Weighted cluster bounds for the Hubbard model on the hyperhoneycomb lattice at n = 7/8

Spin-½ electrons move on an infinite three-dimensional lattice with sites A, B, C and D in each cell. Each cell's bonds, with the far end's cell offset in brackets, are of two types:
  α (zigzag chains): A–B, C–D, B–A(1,0,0), D–C(0,1,0)
  β (between chains): B–C, D–A(0,0,1)
Each site has three bonds.

  H = −Σ_bonds t T_ij + Σ_sites U d_i,

with T_ij = Σ_σ (c†_iσ c_jσ + h.c.), n_i = n_i↑ + n_i↓ and d_i = n_i↑ n_i↓. Here t = 1 and U = 2. There are n = 7/8 electrons per site, or 7/2 per cell, and e is the ground-state energy per site. How well do clusters of 2 to 8 sites, and stars, bound e from below?

Bounds are rounded outwards (lower ones down, upper ones up), and levels are rounded down unless marked “about”. Unless stated otherwise, gaps and percentages come from the printed numbers.

Single bonds. Sharing each site's terms equally among its bonds writes H − μ Σ n_i, with μ = −2, as a sum of two-site operators h.
  α, 4 per cell: h = −T_12 + (2/3)(d_1 + d_2) + (2/3)(n_1 + n_2). Its covalent and even ionic singlets form [[4/3, −2], [−2, 2]]. With N = 0 to 4 electrons the lowest levels are 0, −1/3, 5/3 − (1/3)√37 ≥ −0.3610, 5/3 and 4.
  β, 2 per cell: the same h as α.
A cell has ⟨Σ n_i⟩ = 3.5, so e ≥ [4 × (−0.361) + 2 × (−0.361) − 2 × 3.5]/4 = −2.2915.

Stars. Give each site its own terms, with μ = 0.5, and half of each of its bonds. Its neighbours then enter through a single orbital 2, with hopping ½√(Σt²).
  Σt² = 3 × 1², so h = −√0.75 T_12 + 2 d_1 − 0.5 n_1, with lowest levels 0, −0.25 − 0.25√13 ≥ −1.1514, −1.8421, 0.25 − 0.25√21 ≥ −0.8957 and 1 for N = 0 to 4.
So e ≥ [4 × (−1.8421) + 0.5 × 3.5]/4 = −1.4046.

Upper bounds come from trial states. Uncorrelated sites, filled at random so as to minimize just the on-site terms, have energy 0. A Hartree–Fock state with no appreciable local spins and about equal densities on all sites gives e ≤ −1.1081. Separate rods holding 5/6 of the bonds, in matrix-product states of bond dimension 50, give e ≤ −0.8865. A gap is the distance from a lower bound to −1.1081, relative to the energy 1.1081 gained over the uncorrelated sites.

Anderson's clusters. Averaging a ground state over the lattice's symmetries keeps its energy and gives equivalent terms equal means. All sites are equivalent. So if a cluster operator h has the same total coefficient, for each type of term, as one cell of H − μ Σ n_i, then 4e − 3.5μ = ⟨h⟩, which is at least the lowest level λ of h over all sectors of particle number and Sᶻ. Each bound has its own best μ, and a cluster's means refer to a mixture of the lowest states of h with the right density. The table gives the lower bound on e when each total is shared equally, and when the shares are optimized. Sites are named by position, so B100 is site B of cell (1,0,0).
row | sites | shape | bonds | largest sector | equal weights | optimized | gap | seconds
(a) | A000 B000 C000 | path | 1α 1β | 9 | −1.9220 | −1.8525 | 67% | <0.1
(b) | A000 B000 C000 A100 | star | 2α 1β | 36 | −1.4708 | −1.4030 | 27% | 0.1
(c) | B000 C000 D000 B010 C010 | path | 2α 2β | 100 | −1.6669 | −1.6386 | 48% | 0.1
(d) | A000 B000 C000 D000 A100 | tree | 3α 1β | 100 | −1.5611 | −1.4028 | 27% | 0.2
(e) | B001 C100 D100 A101 B101 C110 | tree | 4α 1β | 400 | −1.4376 | −1.3832 | 25% | 0.3
(f) | A000 B000 C000 D000 A010 B010 C010 | path | 4α 2β | 1225 | −1.6702 | −1.5938 | 44% | 1
(g) | B001 C001 C100 D100 A101 B101 C110 | tree | 4α 2β | 1225 | −1.5652 | −1.3806 | 25% | 2
(h) | B001 C001 C100 D100 A101 B101 C101 C110 | tree | 4α 3β | 4900 | −1.5482 | −1.3755 | 24% | 6
(i) | A001 B001 C001 C100 D100 A101 B101 C110 | tree | 5α 2β | 4900 | −1.4705 | −1.3430 | 21% | 11
With equal weights (c), (d), (f), (g), (h) and (i) each lose to some smaller cluster. Optimized, (b) with 4 sites beats every equal-weight row.

Number the sites as listed, from 1. Row (a) has bonds α 12, β 23. Its optimized weights, at μ = 0.17, round to
  h = −4 T_12 − 2 T_23 + 2.33 d_1 + 5.9 d_2 − 0.23 d_3 + 0.19 n_1 − 0.64 n_2 − 0.23 n_3.
With 0, 1, 2, … electrons the lowest levels are about 0.00, −4.76, −8.000, −8.008, −8.012, −1.78, 6.64. The proved minimum gives e ≥ [−8.0120 + 0.17 × 3.5]/4 ≥ −1.8543. A separate certificate, not shown, has less rounded coefficients, and its own minimum over all particle numbers gives −1.8525.

Row (d) has bonds α 12 25 34, β 23. Its optimized weights, at μ = 0.58, round to
  h = −3.98(T_12 + T_25)/2 − 0.02 T_34 − 2 T_23 + 0.08(d_1 + d_5)/2 + 7.69 d_2 + 0.21 d_3 + 0.02 d_4 − 0.02(n_1 + n_5)/2 − 2.27 n_2 − 0.04 n_3 + 0.01 n_4.
The levels are about 0.00, −4.78, −7.630, −7.643, −7.645, −7.639, −7.617, −7.57, −7.47, −3.75, 3.36. The proved minimum gives e ≥ [−7.6455 + 0.58 × 3.5]/4 ≥ −1.4039. A separate certificate with less rounded coefficients gives −1.4028.

Row (e) has bonds α 14 23 36 45, β 34. Its optimized weights, at μ = 0.46, round to
  h = −4(T_14 + T_23 + T_36 + T_45)/4 − 2 T_34 + 1.03(d_1 + d_2 + d_5 + d_6)/4 + 6.97(d_3 + d_4)/2 − 0.29(n_1 + n_2 + n_5 + n_6)/4 − 1.55(n_3 + n_4)/2.
The levels are about 0.00, −3.38, −5.86, −6.53, −7.139, −7.141, −7.145, −7.01, −6.88, −5.89, −4.77, −0.80, 4.32. The proved minimum gives e ≥ [−7.1449 + 0.46 × 3.5]/4 ≥ −1.3838. A separate certificate with less rounded coefficients gives −1.3832.

Row (h) has bonds α 15 34 48 56, β 12 45 67. In its certificate, at μ = 0.46, h is the sum over rows of the coefficient times the average of the operators.
operators | equal share | mean at equal shares (uncertified) | optimized coefficient, rounded
T_ij on α bonds, total −4:
  T_15, T_56 | 1/2 | 1.19 | −2.27
  T_34, T_48 | 1/2 | 1.32 | −1.73
T_ij on β bonds, total −2:
  T_12, T_67 | 2/3 | 1.42 | −0.2
  T_45 | 1/3 | 0.54 | −1.8
d_i, total 8:
  d_1, d_6 | 1/4 | 0.17 | 1.24
  d_2, d_7 | 1/4 | 0.06 | 0.08
  d_3, d_8 | 1/4 | 0.13 | 0.51
  d_4 | 1/8 | 0.21 | 2.83
  d_5 | 1/8 | 0.14 | 3.34
n_i, total −1.84:
  n_1, n_6 | 1/4 | 0.92 | −0.34
  n_2, n_7 | 1/4 | 0.70 | −0.03
  n_3, n_8 | 1/4 | 0.98 | −0.15
  n_4 | 1/8 | 0.99 | −0.63
  n_5 | 1/8 | 0.82 | −0.69
The levels are about 0.00, −3.15, −5.53, −6.28, −6.93, −7.04, −7.110, −7.114, −7.113, −7.090, −6.96, −6.81, −6.47, −5.39, −4.12, −0.41, 4.32. The proved minimum gives e ≥ [−7.1137 + 0.46 × 3.5]/4 ≥ −1.3760. A separate certificate with less rounded coefficients gives −1.3755. Equal weights let ⟨T_12⟩ exceed ⟨T_45⟩ by 0.88, and the optimum brings both to about 1.01.

Reweighting (h) gains 0.1727, or 39% of its gap at equal weights. By the unrounded bounds of separate runs, reweighting only T_ij gives 59% of that gain, only d_i gives 14% and only n_i gives 9%. Reweighting all but T_ij gives 18%, all but d_i gives 65% and all but n_i gives 93%.

The gap 0.2674 of (h) splits among the terms of H by the difference of their uncertified means:
term | coefficient per site | mean in the bound | in the best trial state | part of the gap
T_ij on α bonds | −1 | 1.158 | 1.002 | 0.156
T_ij on β bonds | −0.5 | 1.008 | 0.978 | 0.015
d_i | 2 | 0.143 | 0.191 | 0.096

Result: −1.3430 ≤ e ≤ −1.1081, a gap of 21%. The lower bound comes from row (i), by a separate certificate that is not shown.